Three-index conditions on a few orbitals: HNO⁻, (7e, 6o)

The model geometry is Cs, with these bond lengths in Å: N–O 1.30; N–H 1.09. Angle: H–N–O 107°. H is the Coulomb Hamiltonian of 7 electrons in the 6 natural orbitals of a ²A″ CASSCF/cc-pVDZ solution, with 5 inner orbitals (5 a′) kept full. This finite model is defined by its integrals in double precision, and its lower bounds say nothing about the continuum.

Orbitals (Cs labels; main atomic weights):
1 (a″): π(N–O); O 2p 58%, N 2p 42%
2 (a′): σ(N–H); N 2p 52%, H 1s 39%
3 (a′): σ(N–O); O 2p 50%, N 2p 41%
4 (a″): π*(N–O); N 2p 57%, O 2p 41%
5 (a′): σ*(N–O); N 2p 31%, O 2p 31%, N 2s 18%
6 (a′): σ*(N–H); N 2p 46%, H 1s 40%

The determinant Φ with occupations |222100⟩ and unpaired spins up lies at −129.7552 hartree. E is H's lowest doublet eigenvalue, in millihartree (mEh) from there, and −E will be called the correlation energy. On which orbitals must T1 and T2′ be imposed to mend the DQG lower bound?

Energy bounds are rounded outwards (lower ones down, upper ones up). The gaps and percentages that follow come from the printed numbers.

⟨H⟩ is linear in the one- and two-electron density matrices (the moments), so its minimum under conditions that every state obeys is a lower bound, here certified in interval arithmetic. The minimizing moments are called the optimum. With annihilators a, occupations n = a†a and their total N, ⟨B†B⟩ ≥ 0 for any linear combination B of monomials aa (D), a†a† (Q) or a†a (G). For aaa (T1) or a†aa (T2), the three-electron terms cancel in ⟨B†B + BB†⟩ ≥ 0. T2′ is ⟨B†B + CC†⟩ ≥ 0, where C is of type a†aa and B adds single annihilators to it. With S_z = S = 1/2, the sum rules are ⟨X(N↑ − 4)⟩ = ⟨X(N↓ − 3)⟩ = ⟨XS₊⟩ = 0 for X = 1 or a†a.

Full CI (102 ²A″ functions) gives a state Ψ with the leading weights |222100⟩ 0.958, |121210⟩ 0.011, |202102⟩ 0.0050, |220120⟩ 0.0046, |202111⟩ 0.0040, |121201⟩ 0.0032 and occupations 1.982, 1.969, 1.964, 1.017, 0.037, 0.030. Ψ proves E ≤ −75.4262 and is numerically exact, so a lower bound's gap to that is its own slack. DQG gives E ≥ −78.71 in 0.2 s, a gap of 3.2838 mEh, or 4.4% of the correlation energy.

Restricted to k orbitals, T1 and T2′ are matrices with one row for each operator, or C(2k,3) + 2k C(2k,2) + 2k rows. The DQG optimum, with (uncertified) occupations 1.980, 1.967, 1.962, 1.018, 0.039, 0.034, violates them by over 10⁻⁵ on 1 of the 15 pairs, 8 of the 20 triples and 15 of the 15 quadruples of orbitals. An eigenvalue is the least value of a condition's mean square over B with coefficients of norm 1. Each line below adds the conditions on one of the most violated sets to DQG, or on all sets of a size at once, as separate matrices.
orbitals | rows | lowest eigenvalue | E ≥ | DQG gap closed
{1,4} | 32 | −0.00009 | −78.71 | 0%
{3,5,6} | 116 | −0.0022 | −78.49 | 6.7%
{2,3,5} | 116 | −0.0018 | −78.59 | 3.7%
{1,2,4} | 116 | −0.0015 | −78.67 | 1.2%
{2,3,5,6} | 288 | −0.0048 | −77.200 | 46%
{1,3,5,6} | 288 | −0.0023 | −78.42 | 8.8%
{3,4,5,6} | 288 | −0.0022 | −78.47 | 7.3%
{1,2,3,5} | 288 | −0.0020 | −78.55 | 4.9%
all pairs | 480 | – | −78.71 | 0%
all triples | 2320 | – | −78.22 | 15%
all quadruples | 4320 | – | −77.143 | 48%

Now grow the best of those quadruples, 2 [σ(N–H)], 3 [σ(N–O)], 5 [σ*(N–O)] and 6 [σ*(N–H)], by adding each time the orbital that exposes the lowest eigenvalue. The DQG optimum violates T1 on the set. For B = a₆↓a₅↓a₃↓ (braces are anticommutators), {B†, B} = n₃↓n₅↓n₆↓ + (1−n₃↓)(1−n₅↓)(1−n₆↓) = 1 − n₃↓ − n₅↓ − n₆↓ + n₃↓n₅↓ + n₃↓n₆↓ + n₅↓n₆↓ has the mean 0.0003 in Ψ, but −0.0015 in that optimum.
The DQG optimum violates T2′ on the set. Take B₁ = a†₆↑a₅↓a₂↓ and B₂ = a†₆↑a₆↓a₂↓.
rounded mean of | Ψ | DQG
{B₁†, B₁} = n₂↓n₅↓(1−n₆↑) + (1−n₂↓)(1−n₅↓)n₆↑ = n₆↑ + n₂↓n₅↓ − n₂↓n₆↑ − n₅↓n₆↑ | 0.0167 | 0.0146
{B₂†, B₂} = n₂↓(1−n₆↑)n₆↓ + (1−n₂↓)n₆↑(1−n₆↓) | 0.0055 | 0.0046
{B₁†, B₂} = [n₂↓(1−n₆↑) − (1−n₂↓)n₆↑]a†₅↓a₆↓ = (n₂↓ − n₆↑)a†₅↓a₆↓ | −0.0089 | −0.0094
In the last column the cross term's size exceeds the Cauchy–Schwarz limit √(0.0146×0.0046) = 0.0082. For B = B₁ + 2B₂, ⟨B†B + BB†⟩ = 0.0146 + 4×0.0046 − 4×0.0094 = −0.0046, against 0.0031 in Ψ. With 288 rows on {2,3,5,6} (0.4 s), E ≥ −77.200: 46% of the DQG gap is closed.

Adding orbital 1 or 4 would expose an eigenvalue of −0.00084 or −0.00056, so 1 [π(N–O)] is next. The previous optimum violates T1 on the enlarged set. Take B₁ = a₃↓a₁↓a₁↑, B₂ = a₅↓a₅↑a₂↓, B₃ = a₆↓a₅↑a₃↓ and B₄ = a₅↓a₅↑a₃↓, with {B₁†, B₂} = 0.
rounded mean of | Ψ | optimum
{B₁†, B₁} = n₁↑n₁↓n₃↓ + (1−n₁↑)(1−n₁↓)(1−n₃↓) = 1 − n₁↑ − n₁↓ − n₃↓ + n₁↑n₁↓ + n₁↑n₃↓ + n₁↓n₃↓ | 0.97235 | 0.97089
{B₂†, B₂} = n₂↓n₅↑n₅↓ + (1−n₂↓)(1−n₅↑)(1−n₅↓) | 0.01210 | 0.01259
{B₃†, B₃} = n₃↓n₅↑n₆↓ + (1−n₃↓)(1−n₅↑)(1−n₆↓) | 0.00794 | 0.00827
{B₄†, B₄} = n₃↓n₅↑n₅↓ + (1−n₃↓)(1−n₅↑)(1−n₅↓) | 0.00664 | 0.00709
{B₁†, B₃} = [n₃↓ + (1−n₃↓)]a†₁↑a†₁↓a₆↓a₅↑ = a†₁↑a†₁↓a₆↓a₅↑ | 0.00353 | 0.00305
{B₁†, B₄} = [n₃↓ + (1−n₃↓)]a†₁↑a†₁↓a₅↓a₅↑ = a†₁↑a†₁↓a₅↓a₅↑ | −0.01705 | −0.02189
{B₂†, B₃} = [n₅↑ + (1−n₅↑)]a†₂↓a†₅↓a₆↓a₃↓ = a†₂↓a†₅↓a₆↓a₃↓ | 0.00134 | 0.00147
{B₂†, B₄} = [n₅↑n₅↓ − (1−n₅↑)(1−n₅↓)]a†₂↓a₃↓ = −(1 − n₅↑ − n₅↓)a†₂↓a₃↓ | 0.00672 | 0.00737
{B₃†, B₄} = [n₃↓n₅↑ − (1−n₃↓)(1−n₅↑)]a†₆↓a₅↓ = −(1 − n₃↓ − n₅↑)a†₆↓a₅↓ | 0.00490 | 0.00528
For B = B₁ − 16B₂ − 17B₃ + 31B₄, the last column gives ⟨B†B + BB†⟩ = 0.97089 + 256×0.01259 + 289×0.00827 + 961×0.00709 − 34×0.00305 − 62×0.02189 + 544×0.00147 − 992×0.00737 − 1054×0.00528 = −0.13991, against 0.46665 in Ψ.
The previous optimum violates T2′ on the enlarged set. Take B₁ = a†₅↑a₆↓a₃↓, B₂ = a†₅↑a₅↓a₂↓, B₃ = a†₁↑a₃↓a₁↓ and B₄ = a†₅↑a₅↓a₃↓, with {B₂†, B₃} = 0.
rounded mean of | Ψ | optimum
{B₁†, B₁} = n₃↓(1−n₅↑)n₆↓ + (1−n₃↓)n₅↑(1−n₆↓) = n₅↑ − n₃↓n₅↑ + n₃↓n₆↓ − n₅↑n₆↓ | 0.01168 | 0.01247
{B₂†, B₂} = n₂↓(1−n₅↑)n₅↓ + (1−n₂↓)n₅↑(1−n₅↓) | 0.00818 | 0.00838
{B₃†, B₃} = (1−n₁↑)n₁↓n₃↓ + n₁↑(1−n₁↓)(1−n₃↓) | 0.00624 | 0.00681
{B₄†, B₄} = n₃↓(1−n₅↑)n₅↓ + (1−n₃↓)n₅↑(1−n₅↓) | 0.00462 | 0.00454
{B₁†, B₂} = [(1−n₅↑) + n₅↑]a†₃↓a†₆↓a₅↓a₂↓ = a†₃↓a†₆↓a₅↓a₂↓ | 0.00134 | 0.00147
{B₁†, B₃} = −[n₃↓ + (1−n₃↓)]a†₁↑a†₆↓a₅↑a₁↓ = −a†₁↑a†₆↓a₅↑a₁↓ | 0.00041 | 0.00053
{B₁†, B₄} = [n₃↓(1−n₅↑) − (1−n₃↓)n₅↑]a†₆↓a₅↓ = (n₃↓ − n₅↑)a†₆↓a₅↓ | 0.00665 | 0.00706
{B₂†, B₄} = [(1−n₅↑)n₅↓ − n₅↑(1−n₅↓)]a†₂↓a₃↓ = −(n₅↑ − n₅↓)a†₂↓a₃↓ | 0.00239 | 0.00234
{B₃†, B₄} = −[n₃↓ + (1−n₃↓)]a†₁↓a†₅↑a₅↓a₁↑ = −a†₁↓a†₅↑a₅↓a₁↑ | −0.00117 | −0.00143
For B = 2B₁ + B₂ − B₃ − 4B₄, the last column gives ⟨B†B + BB†⟩ = 4×0.01247 + 0.00838 + 0.00681 + 16×0.00454 + 4×0.00147 − 4×0.00053 − 16×0.00706 − 8×0.00234 − 8×0.00143 = −0.00165, against 0.00390 in Ψ. With 580 rows on {1,2,3,5,6} (0.6 s), E ≥ −76.892: 55% of the DQG gap is closed.

Orbital 4 [π*(N–O)] comes last. The previous optimum violates T1 on the enlarged set. Take B₁ = a₄↓a₃↓a₁↓, B₂ = a₅↓a₃↓a₂↓ and B₃ = a₄↓a₂↓a₁↓.
rounded mean of | Ψ | optimum
{B₁†, B₁} = n₁↓n₃↓n₄↓ + (1−n₁↓)(1−n₃↓)(1−n₄↓) = 1 − n₁↓ − n₃↓ − n₄↓ + n₁↓n₃↓ + n₁↓n₄↓ + n₃↓n₄↓ | 0.000740 | 0.000495
{B₂†, B₂} = n₂↓n₃↓n₅↓ + (1−n₂↓)(1−n₃↓)(1−n₅↓) | 0.000353 | 0.000317
{B₃†, B₃} = n₁↓n₂↓n₄↓ + (1−n₁↓)(1−n₂↓)(1−n₄↓) | 0.000326 | 0.000303
{B₁†, B₂} = [n₃↓ + (1−n₃↓)]a†₁↓a†₄↓a₅↓a₂↓ = a†₁↓a†₄↓a₅↓a₂↓ | −0.000298 | −0.000394
{B₁†, B₃} = [n₁↓n₄↓ − (1−n₁↓)(1−n₄↓)]a†₃↓a₂↓ = −(1 − n₁↓ − n₄↓)a†₃↓a₂↓ | −0.000068 | 0.000058
{B₂†, B₃} = −[n₂↓ + (1−n₂↓)]a†₃↓a†₅↓a₄↓a₁↓ = −a†₃↓a†₅↓a₄↓a₁↓ | −0.000233 | −0.000231
For B = B₁ + 2B₂ + B₃, the last column gives ⟨B†B + BB†⟩ = 0.000495 + 4×0.000317 + 0.000303 − 4×0.000394 + 2×0.000058 − 4×0.000231 = −0.000318, against 0.000218 in Ψ.
The previous optimum violates T2′ on the enlarged set. Take B₁ = a†₄↑a₄↓a₂↓, B₂ = a†₂↑a₅↓a₃↓, B₃ = a†₂↑a₆↓a₂↓ and B₄ = a†₂↑a₄↓a₁↓, with {B₁†, B₂} = 0.
rounded mean of | Ψ | optimum
{B₁†, B₁} = n₂↓(1−n₄↑)n₄↓ + (1−n₂↓)n₄↑(1−n₄↓) = n₄↑ − n₂↓n₄↑ + n₂↓n₄↓ − n₄↑n₄↓ | 0.01382 | 0.01372
{B₂†, B₂} = (1−n₂↑)n₃↓n₅↓ + n₂↑(1−n₃↓)(1−n₅↓) | 0.00765 | 0.00811
{B₃†, B₃} = (1−n₂↑)n₂↓n₆↓ + n₂↑(1−n₂↓)(1−n₆↓) | 0.00401 | 0.00406
{B₄†, B₄} = n₁↓(1−n₂↑)n₄↓ + (1−n₁↓)n₂↑(1−n₄↓) | 0.00045 | 0.00038
{B₁†, B₃} = −[n₂↓ + (1−n₂↓)]a†₂↑a†₄↓a₆↓a₄↑ = −a†₂↑a†₄↓a₆↓a₄↑ | −0.00223 | −0.00241
{B₁†, B₄} = [n₄↓ + (1−n₄↓)]a†₂↑a†₂↓a₄↑a₁↓ = a†₂↑a†₂↓a₄↑a₁↓ | 0.00093 | 0.00189
{B₂†, B₃} = [(1−n₂↑) + n₂↑]a†₃↓a†₅↓a₆↓a₂↓ = a†₃↓a†₅↓a₆↓a₂↓ | −0.00478 | −0.00508
{B₂†, B₄} = [(1−n₂↑) + n₂↑]a†₃↓a†₅↓a₄↓a₁↓ = a†₃↓a†₅↓a₄↓a₁↓ | 0.00023 | 0.00023
{B₃†, B₄} = [(1−n₂↑) + n₂↑]a†₂↓a†₆↓a₄↓a₁↓ = a†₂↓a†₆↓a₄↓a₁↓ | −0.00016 | −0.00009
For B = B₁ + 2B₂ + 3B₃ − 5B₄, the last column gives ⟨B†B + BB†⟩ = 0.01372 + 4×0.00811 + 9×0.00406 + 25×0.00038 − 6×0.00241 − 10×0.00189 − 12×0.00508 − 20×0.00023 + 30×0.00009 = −0.00402, against 0.01192 in Ψ. With 1,024 rows on {1,2,3,4,5,6} (2.3 s), E ≥ −75.5927: 95% of the DQG gap is closed, and 0.1665 mEh (0.22% of the correlation energy) is left.

Leaving one orbital out loses part of the full gain, from DQG to T1 and T2′ on all orbitals:
orbital | occupation in Ψ | E ≥ | share of the full gain lost
1 [π(N–O)] | 1.982 | −77.032 | 46%
2 [σ(N–H)] | 1.969 | −78.05 | 79%
3 [σ(N–O)] | 1.964 | −78.16 | 82%
4 [π*(N–O)] | 1.017 | −76.892 | 42%
5 [σ*(N–O)] | 0.037 | −78.08 | 80%
6 [σ*(N–H)] | 0.030 | −78.04 | 79%

So 5 of the 6 orbitals, with 57% of the rows, bring 58% of what all 6 gain.